One electron on the bare nuclei of C₂H₂Cl₂O₂ (SMILES O=COC(Cl)Cl)

The 8 nuclei of C₂H₂Cl₂O₂ are fixed by this idealized Z-matrix, in bohr and degrees:
O1
C2 O1 2.3
O3 C2 2.55 O1 127
C4 O3 2.7 C2 114 O1 0
Cl5 C4 3.35 O3 109 C2 95
Cl6 C4 3.35 O3 108 C2 −150
H7 C2 2.1 O1 124 O3 180
H8 C4 2.05 O3 114 C2 −30
One nonrelativistic electron in ℝ³ has H = −½Δ − Σ Zᵢ/rᵢ in atomic units. We enclose the deepest levels of this ion, C₂H₂Cl₂O₂⁶³⁺.

Bounds are rounded outwards (lower ones down, upper ones up). Percentages come from the printed numbers.

Near a nucleus Z, the other 7 attract by Φ + U₁ + U₂ + …, where the multipole Uₗ has the angular mean square (Mₗrˡ)²/(2l+1), so M₁ is the field. Its 1s level should be near e = −Z²/2 − Φ. Distances are shown rounded, but all sums use them unrounded.
Cl5: Φ = 8/6.71 + 6/6.33 + 8/4.94 + 6/3.35 + 17/5.36 + 1/7.98 + 1/4.52 ≈ 9.069, so e ≈ −153.569. The fields, 0.59 from Cl6, 0.53 from C4, 0.33 from O3, 0.18 from O1 and 3 more, combine to M₁ = 1.59; M₂ = 0.281 and M₃ = 0.056.
Cl6: Φ = 8/8.14 + 6/7.16 + 8/4.91 + 6/3.35 + 17/5.36 + 1/8.59 + 1/4.43 ≈ 8.756, so e ≈ −153.256. The fields, 0.59 from Cl5, 0.53 from C4, 0.33 from O3, 0.12 from O1 and 3 more, combine to M₁ = 1.59; M₂ = 0.293 and M₃ = 0.059.

Cutting space into disjoint balls and their exterior, with Neumann conditions, lowers every level. For a nucleus alone in a ball of radius d, the slopes of hydrogen's regular s and p solutions at Zd give floors, in units of Z²: Cl (d = 0.9) has its first two levels above −0.501×289 and −0.126×289; O (d = 0.6) has no level under −0.509×64; C (d = 0.7) has no level under −0.522×36; H (d = 0.5) has no level under −3.056. In O3's ball the others attract by at most Σ Z/(distance − 0.6) ≈ 8/3.74 + 6/1.95 + 6/2.1 + 17/4.34 + 17/4.31 + 1/3.19 + 1/3.40, which rounds up to 16.6. The exterior's potential is harmonic, so it is lowest on some ball's surface. For each ball, here are that attraction, the floors under its first two levels, and the floor under the potential on its surface.
ball | others | first | second | surface
O1 | 12.7 | −45.3 | – | −26.1
C2 | 17.6 | −36.4 | – | −26.2
O3 | 16.6 | −49.2 | – | −30.0
C4 | 21.3 | −40.1 | – | −29.9
Cl5 | 11.2 | −156.0 | −47.7 | −30.1
Cl6 | 10.8 | −155.6 | −47.3 | −29.7
H8 (the worst H) | 18.3 | −21.4 | – | −20.3
So at most 2 levels lie under ρ = −49.2, set by O3's first level, and the ground energy is at least −156, against −2048 for the united atom. The balls tried give no ρ a full hartree above the 1s levels of C and O, so those aren't enclosed.

With that count, Temple's lower bound lies about σ²/(−49.2 − e) under the energy of a trial function with variance σ². A plain 1s has σ² ≈ M₁²/Z² + 9M₂²/2Z⁴ + 45M₃²/Z⁶. The factor 1 + Σ Uₗ(1/(lZ²) + r/((l+1)Z)), over l ≤ L, cancels those multipoles and gains about 9M₁²/4Z⁴ + 15M₂²/2Z⁶ + 525M₃²/8Z⁸.
Cl5: σ² ≈ 1.59²/289 + 0.281²/18560 + 0.056²/536390 ≈ 0.0088, and with every remainder bounded it is at most 0.0088, costing 0.0088/104 = 8.5×10⁻⁵. Polarizing gains 6.8×10⁻⁵ + 2.5×10⁻⁸ + 3.0×10⁻¹¹, and leaves σ² ≤ 4.8×10⁻⁶, 4.1×10⁻⁸, 3.4×10⁻⁸ for L = 1, 2, 3.
Cl6: σ² ≈ 1.59²/289 + 0.293²/18560 + 0.059²/536390 ≈ 0.0088, and with every remainder bounded it is at most 0.0088, costing 0.0088/104 = 8.5×10⁻⁵. Polarizing gains 6.8×10⁻⁵ + 2.7×10⁻⁸ + 3.3×10⁻¹¹, and leaves σ² ≤ 5.2×10⁻⁶, 4.1×10⁻⁸, 3.4×10⁻⁸ for L = 1, 2, 3.

Lehmann's method treats the 2 functions together: if (H−λ)(H−ρ) is negative on the span of m of them, m levels lie between λ and ρ. Terms between sites are bounded by Cauchy–Schwarz. This and Ritz's upper bounds take 0.2 s of interval arithmetic. The table has each level's enclosure without polarization, its widths before rounding as L grows, and the best enclosure.
level | near | L=0 | widths at L=1, 2, 3 | best | width/Φ
1 | Cl5 | [−153.569408, −153.569323] | 5×10⁻⁸, 4×10⁻¹⁰, 3×10⁻¹⁰ | [−153.569391480, −153.569391479] | 1×10⁻⁸%
2 | Cl6 | [−153.255701, −153.255616] | 5×10⁻⁸, 4×10⁻¹⁰, 3×10⁻¹⁰ | [−153.255684502, −153.255684500] | 2×10⁻⁸%

The Cl levels spread over at least 0.313, from Cl5 up to Cl6. To more digits Cl5's e is in [−153.5693234, −153.5693233], so level 1 lies between 6.80×10⁻⁵ and 6.82×10⁻⁵ below it. The balls' −156 was 1.6% too low.